Li₂⁵⁺ at a bond length of 3, lowest δu state: from a local energy fitted at a few configurations to a proof

An electron moves around two fixed nuclei on the z axis: A, of charge 3, at z = −1.5, and B, of charge 3, at z = 1.5. Its distances are a from A and b from B. E is the lowest level with angular momentum 2 about the z axis that is odd in z. In atomic units, without the constant Coulomb energy between A and B,
  H = −∇²/2 + V, with V = −3/a − 3/b.
A large variational calculation gives E ≈ −1.072951 (computed), and the continuum for this symmetry starts at 0. The task is to prove a lower bound without a basis set.

The configurations are |a − b| ≤ 3 ≤ a + b. Let c = (a² + b² − 9)/(2ab), the cosine of the angle between the directions to A and B. Also z = (a² − b²)/6. The lowest state is unique and has no nodes beyond those that its symmetry forces, so it is χ times a function of a and b that is symmetric in a and b, where χ = (x + iy)²z. As ∇²χ = 0, ∇²(χf) = χΔf, where Δf = ∇²f + 2∇χ·∇f/χ. Then
  |∇a|² = 1, |∇b|² = 1, ∇a·∇b = c, Δa = 3/(az) + 8/a, Δb = 8/b − 3/(bz).

The local energy of φ = χ exp(−S) is
  W = Hφ/φ = V + ΔS/2 − |∇S|²/2.
For any state ψ of this form, integration by parts gives ⟨ψ|H − W|ψ⟩ = ∫|∇ψ − ψ∇φ/φ|²/2 ≥ 0, so E ≥ inf W (Barta's inequality). Here S must be finite inside the region. It may have cusps, but no kink across a surface, which would add a delta function to W. It is easy to choose the coefficients that maximize the lowest W on a sample of configurations, but that proves nothing, since the optimum tends to push W down wherever it is not sampled. So minimize W numerically to find a counterexample, a simple configuration where W is lower, add it to the sample, and optimize again. The coefficients are rounded one at a time, optimizing the rest again. Rounding can lower W a little. The final bound is a round number just below inf W, and its gap to E comes from the printed numbers. Where W can diverge, the constraint is that its leading coefficient is not negative. Limits are for ε → 0⁺.

Take S = α(a + b) + β ln(5 + ab) + γ/(a² + b²) + δ ln(30 + ab), for which
  ∂S/∂a = α + δb/(30 + ab) + βb/(5 + ab) − 2γa/(a² + b²)²,
  ∂S/∂b = α + δa/(30 + ab) + βa/(5 + ab) − 2γb/(a² + b²)²,
  ΔS = 3α/(az) − 3α/(bz) + 8α/a + 8α/b − 3δa/(bz(30 + ab)) + 3δb/(az(30 + ab)) + 8δa/(b(30 + ab)) + 8δb/(a(30 + ab)) + 2δc/(30 + ab) − δa²/(30 + ab)² − δb²/(30 + ab)² − 2δabc/(30 + ab)² − 3βa/(bz(5 + ab)) + 3βb/(az(5 + ab)) + 8βa/(b(5 + ab)) + 8βb/(a(5 + ab)) + 2βc/(5 + ab) − βa²/(5 + ab)² − βb²/(5 + ab)² − 2βabc/(5 + ab)² − 36γ/(a² + b²)² + 8γa²/(a² + b²)³ + 8γb²/(a² + b²)³ + 16γabc/(a² + b²)³.
The last three terms of S were picked by scanning about 12 simple ones, with constants sized from the variational wave function. That scan already optimized S over all configurations, and proved E ≥ −1.105 with
  S = 0.243(a + b) + 0.95 ln(5 + ab) − 4/(a² + b²) + 3 ln(30 + ab).
Here the coefficients are found again from a sample, and the known optimum's gap to E sets how finely to round, and when to stop.

Begin with a sample of typical configurations, drawn at random from the variational wave function and moved to the nearest points of a coarse grid:
  a = 4, b = 3 (on the side of B): W ≈ −1.75 + 2.23α + 0.414β − 0.0183γ + 0.185δ − (1.29α + 0.266β − 0.0145γ + 0.108δ)² − (0.017β + 0.000924γ + 0.00687δ)²
  a = 4.5, b = 2.5 (on the side of B): W ≈ −1.8667 + 2.3746α + 0.49515β − 0.016174γ + 0.21495δ − (1.3333α + 0.28718β − 0.013291γ + 0.11313δ)² − (0.02901β + 0.0013426γ + 0.011428δ)²
  a = 3.5, b = 1.5 (on the side of B): W ≈ −2.8571 + 3.4667α + 0.86649β − 0.059371γ + 0.27159δ − (1.2344α + 0.30108β − 0.029356γ + 0.087548δ)² − (0.067323β + 0.0065642γ + 0.019576δ)²
  a = 2.7, b = 2.3 (on the side of B): W ≈ −2.4155 + 2.9308α + 0.55497β − 0.081271γ + 0.18555δ − (1.135α + 0.25312β − 0.03586γ + 0.078363δ)² − (0.015052β + 0.0021324γ + 0.0046598δ)²
  a = 3, b = 2 (on the side of B): W ≈ −2.5 + 3.03α + 0.612β − 0.0756γ + 0.202δ − (1.15α + 0.262β − 0.0342γ + 0.0802δ)² − (0.0371β + 0.00483γ + 0.0113δ)²

Round 1. The best coefficients for the sample are about δ = 14.4, γ = 16, β = −5.3 and α = 1.126, and the lowest W in it is then −0.930. That is above the computed E, so W must be lower somewhere else.
A counterexample is a = 3 + ε, b = ε (at B), where
  εW → 3α + 1.8β + 0.3δ − 3.
With these coefficients that is −4.8, so W → −∞. Add it to the sample.

Round 2. The best coefficients for the sample are about δ = −2, γ = 19, β = −0.079 and α = 1.248, and the lowest W in it is then −1.031. That is above the computed E, so W must be lower somewhere else.
A counterexample is a = 1.5, b = 1.5 (between A and B, in the midplane), where
  W = 4α + 12β/29 − 8γ/9 + 4δ/43 − 4.
With these coefficients that is −16.1. Add it to the sample.

Round 3. The best coefficients for the sample are about δ = 4.7, γ = −1.3, β = 0.36 and α = 0.314, and the lowest W in it is then −1.063. That is above the computed E, so W must be lower somewhere else.
A counterexample is a = 2.9985, b = 0.0015 (between A and B, on the side of B), where
  W ≈ −2001 + 2001α + 1197.54β − 0.173235γ + 199.765δ − (0.423459β + 0.0524307γ + 0.0706294δ)².
With these coefficients that is −2.62. Add it to the sample.

Round 4. The best coefficients for the sample are about δ = 4.7, γ = −1.3, β = 0.363 and α = 0.313, and the lowest W in it is then −1.063. That is above the computed E, so W must be lower somewhere else.
A counterexample is a = 2.96, b = 0.04 (between A and B, on the side of B), where
  W ≈ −76.01 + 76.01α + 42.63β − 0.1837γ + 7.268δ − (0.4034β + 0.05377γ + 0.06855δ)².
With these coefficients that is −2.51. Add it to the sample.

Round 5. The best coefficients for the sample are about δ = 4.6, γ = −1.3, β = 0.42 and α = 0.31, and the lowest W in it is then −1.065. That is above the computed E, so W must be lower somewhere else.
A counterexample is a = 2.8, b = 0.2 (between A and B, on the side of B), where
  W ≈ −16.07 + 16.07α + 6.944β − 0.2346γ + 1.28δ − (0.3307β + 0.05922γ + 0.06016δ)².
With these coefficients that is −2.10. Add it to the sample.

Round 6. The best coefficients for the sample are about δ = 4.1, γ = −1.3, β = 0.72 and α = 0.287, and the lowest W in it is then −1.077.
A counterexample is a = 2.5, b = 0.5 (between A and B, on the side of B), where
  W ≈ −7.2 + 7.2α + 1.9648β − 0.36777γ + 0.40115δ − (0.22627β + 0.066945γ + 0.045255δ)².
With these coefficients that is −1.664. Add it to the sample.

Round 7. The best coefficients for the sample are about δ = 3.9, γ = −3.6, β = 0.78 and α = 0.238, and the lowest W in it is then −1.084.
A counterexample is a = 2.7, b = 0.3 (between A and B, on the side of B), where
  W ≈ −11.111 + 11.111α + 4.1029β − 0.27317γ + 0.78675δ − (0.29209β + 0.062318γ + 0.055081δ)².
With these coefficients that is −1.262. Add it to the sample.

Round 8. The best coefficients for the sample are about δ = 3.7, γ = −3.2, β = 0.88 and α = 0.243, and the lowest W in it is then −1.088.
A counterexample is a = 2.6, b = 0.4 (between A and B, on the side of B), where
  W ≈ −8.65 + 8.65α + 2.74β − 0.317γ + 0.544δ − (0.258β + 0.065γ + 0.0501δ)².
With these coefficients that is −1.151. Add it to the sample.

Round 9. The best coefficients for the sample are about δ = 3.7, γ = −3.8, β = 0.88 and α = 0.227, and the lowest W in it is then −1.089.
A counterexample is a = 6, b = 3 (on the axis, on the side of B), where
  W ≈ −1.5 + 1.944α + 0.38β − 0.005333γ + 0.2012δ − (1.414α + 0.2767β − 0.006285γ + 0.1326δ)².
With these coefficients that is −1.124. Add it to the sample.

Round 10. The best coefficients for the sample are about δ = 3.2, γ = −5.2, β = 0.87 and α = 0.229, and the lowest W in it is then −1.096.
A counterexample is a = 3.5, b = 2.1 (on the side of B), where
  W ≈ −2.286 + 2.829α + 0.5975β − 0.04381γ + 0.2152δ − (1.233α + 0.2796β − 0.02488γ + 0.09246δ)² − (0.03922β + 0.003491γ + 0.01297δ)².
With these coefficients that is −1.109. Add it to the sample.

Round 11. The best coefficients for the sample are about δ = 2.5, γ = −3.5, β = 1 and α = 0.274, and the lowest W in it is then −1.101.
A counterexample is a = 2.65, b = 0.35 (between A and B, on the side of B), where
  W ≈ −9.7035 + 9.7035α + 3.3175β − 0.29458γ + 0.64748δ − (0.27437β + 0.063715γ + 0.052586δ)².
With these coefficients that is −1.111. Add it to the sample.

Round 12. The best coefficients for the sample are about δ = 2.4, γ = −3.3, β = 1.04 and α = 0.275, and the lowest W in it is then −1.101.
A counterexample is a = 5.5, b = 2.5 (on the axis, on the side of B), where
  W ≈ −1.7455 + 2.2455α + 0.49371β − 0.0082464γ + 0.23388δ − (1.4142α + 0.3017β − 0.0084922γ + 0.1293δ)².
With these coefficients that is −1.110. Add it to the sample.

Round 13. The best coefficients for the sample are about δ = 3.1, γ = −4, β = 0.96 and α = 0.234, and the lowest W in it is then −1.102.
No configuration is much lower now. With S = 0.234(a + b) + 0.96 ln(5 + ab) − 4/(a² + b²) + 3.1 ln(30 + ab), the inequality W ≥ −1.105, with its denominators cleared, was verified rigorously for all configurations by Bernstein subdivision. That proves E ≥ −1.105, which leaves a gap of 0.032 to the computed E. This bound is the same as the one that the scan had already proved. Without rounding, the lowest W in the sample could reach −1.101 (computed). So no coefficients can give more than about that, and the rest of the gap needs more terms.